The saturation field of a Heisenberg magnet on an infinite decorated chain of three sites per cell

Site i has spin sᵢ and spin vector Sᵢ (ħ = 1). H is the sum of h over all shifts of the site numbers by multiples of 3. When −BΣᵢ Sᵢᶻ is added, the fully polarized state is a ground state exactly when B ≥ B*. Enclose B* for
  (a) h = S₁·S₃ + S₁·S₄ + S₂·S₃ + S₂·S₅ + S₃·S₄ + S₃·S₆, with all spins 1/2
  (b) h = S₁·S₃ + S₁·S₄ + S₂·S₃ + S₂·S₅ + S₃·S₄ + S₃·S₆, with all spins 1
  (c) h = S₁·S₃ + S₁·S₄ + S₂·S₃ + S₂·S₅ + S₃·S₄ + S₃·S₆, with spin 1/2 on sites 1 and 3; 3/2 on site 2
  (d) h = S₁·S₃ + S₁·S₄ + S₂·S₃ + S₂·S₅ + S₃·S₄ + S₃·S₆, with spin 1/2 on sites 1 and 2; 5/2 on site 3

Bounds are rounded outwards (lower ones down, upper ones up). Percentages come from the rounded numbers as printed.

(a) Put nᵢ = sᵢ − Sᵢᶻ ≥ 0 and let J be the couplings. Counted from the polarized state, the energy is Σ Jnᵢnⱼ + Σ (B − Σⱼ Jsⱼ)nᵢ plus the transverse exchange. With |A|² = A†A, that exchange is the cross part of W/2, where
  W = |S₁⁺ + S₄⁺|² + (2/7)|2S₂⁺ + S₃⁺|² + (1/7)|3S₂⁺ + S₃⁺|² + |S₂⁺ + S₅⁺|² + |S₃⁺ + S₄⁺ + S₆⁺|² + translates.
The rest of W is Σ κᵢSᵢ⁻Sᵢ⁺, and Sᵢ⁻Sᵢ⁺ = nᵢ(2sᵢ + 1 − nᵢ) ≤ 2sᵢnᵢ. Both W and Σ Jnᵢnⱼ are nonnegative and can be dropped. So no number of flips lowers the energy once B ≥ Σⱼ Jsⱼ + κᵢsᵢ at every site:
site | Σⱼ Jsⱼ | κᵢ | field
1 | 2 | 1 + 1 + 1 = 3 | 7/2
2 | 3/2 | 8/7 + 9/7 + 1 + 1 = 31/7 | 26/7
3 | 5/2 | 2/7 + 1/7 + 1 + 1 = 17/7 | 26/7
So B* ≤ 26/7.

One magnon, made by Σ uᵢSᵢ⁻, lowers the energy if B < Σ Jsᵢsⱼ(uᵢ − uⱼ)²/Σ sᵢuᵢ². With u = (0, −1, 2), changing sign from cell to cell,
  B* ≥ [(3/4)·2² + (1/4)·3² + (1/4)·4²]/[(1/2)·1² + (1/2)·2²] = 37/10 = 3.7.

Hence 3.7 ≤ B* ≤ 3.7143, a gap of 0.39% of the lower bound.

(b) Now
  W = |S₁⁺ + S₄⁺|² + (2/7)|2S₂⁺ + S₃⁺|² + (1/7)|3S₂⁺ + S₃⁺|² + |S₂⁺ + S₅⁺|² + |S₃⁺ + S₄⁺ + S₆⁺|² + translates.
It is enough that B reach these fields:
site | Σⱼ Jsⱼ | κᵢ | field
1 | 4 | 1 + 1 + 1 = 3 | 7
2 | 3 | 8/7 + 9/7 + 1 + 1 = 31/7 | 52/7
3 | 5 | 2/7 + 1/7 + 1 + 1 = 17/7 | 52/7
So B* ≤ 52/7.

With u = (0, −2, 5), changing sign from cell to cell,
  B* ≥ [2·5² + 7² + 4² + 10²]/[2² + 5²] = 215/29 ≥ 7.4137.

Hence 7.4137 ≤ B* ≤ 7.4286, a gap of 0.20% of the lower bound.

(c) Now
  W = |S₁⁺ + S₄⁺|² + (1/4)|S₂⁺ + 4S₃⁺|² + |S₂⁺ + S₅⁺|² + |S₃⁺ + S₄⁺ + S₆⁺|² + translates.
It is enough that B reach these fields:
site | Σⱼ Jsⱼ | κᵢ | field
1 | 2 | 1 + 1 + 1 = 3 | 7/2
2 | 7/2 | 1/4 + 1 + 1 = 9/4 | 55/8
3 | 7/2 | 4 + 1 + 1 = 6 | 13/2
So B* ≤ 55/8.

With u = (0, 3, −2), changing sign from cell to cell,
  B* ≥ [(1/2)·2² + (3/4)·5² + (9/4)·6² + (1/4)·4²]/[(3/2)·3² + (1/2)·2²] = 423/62 ≥ 6.8225.

Hence 6.8225 ≤ B* ≤ 6.875, a gap of 0.77% of the lower bound.

(d) Now
  W = |S₁⁺ + S₄⁺|² + (1/4)|4S₂⁺ + S₃⁺|² + |S₂⁺ + S₅⁺|² + |S₃⁺ + S₄⁺ + S₆⁺|² + translates.
It is enough that B reach these fields:
site | Σⱼ Jsⱼ | κᵢ | field
1 | 6 | 1 + 1 + 1 = 3 | 15/2
2 | 7/2 | 4 + 1 + 1 = 6 | 13/2
3 | 13/2 | 1/4 + 1 + 1 = 9/4 | 97/8
So B* ≤ 97/8.

With u = (0, −1, 3), changing sign from cell to cell,
  B* ≥ [(5/2)·3² + (5/4)·4² + (1/4)·2² + (25/4)·6²]/[(1/2)·1² + (5/2)·3²] = 537/46 ≥ 11.6739.

Hence 11.6739 ≤ B* ≤ 12.125, a gap of 3.9% of the lower bound.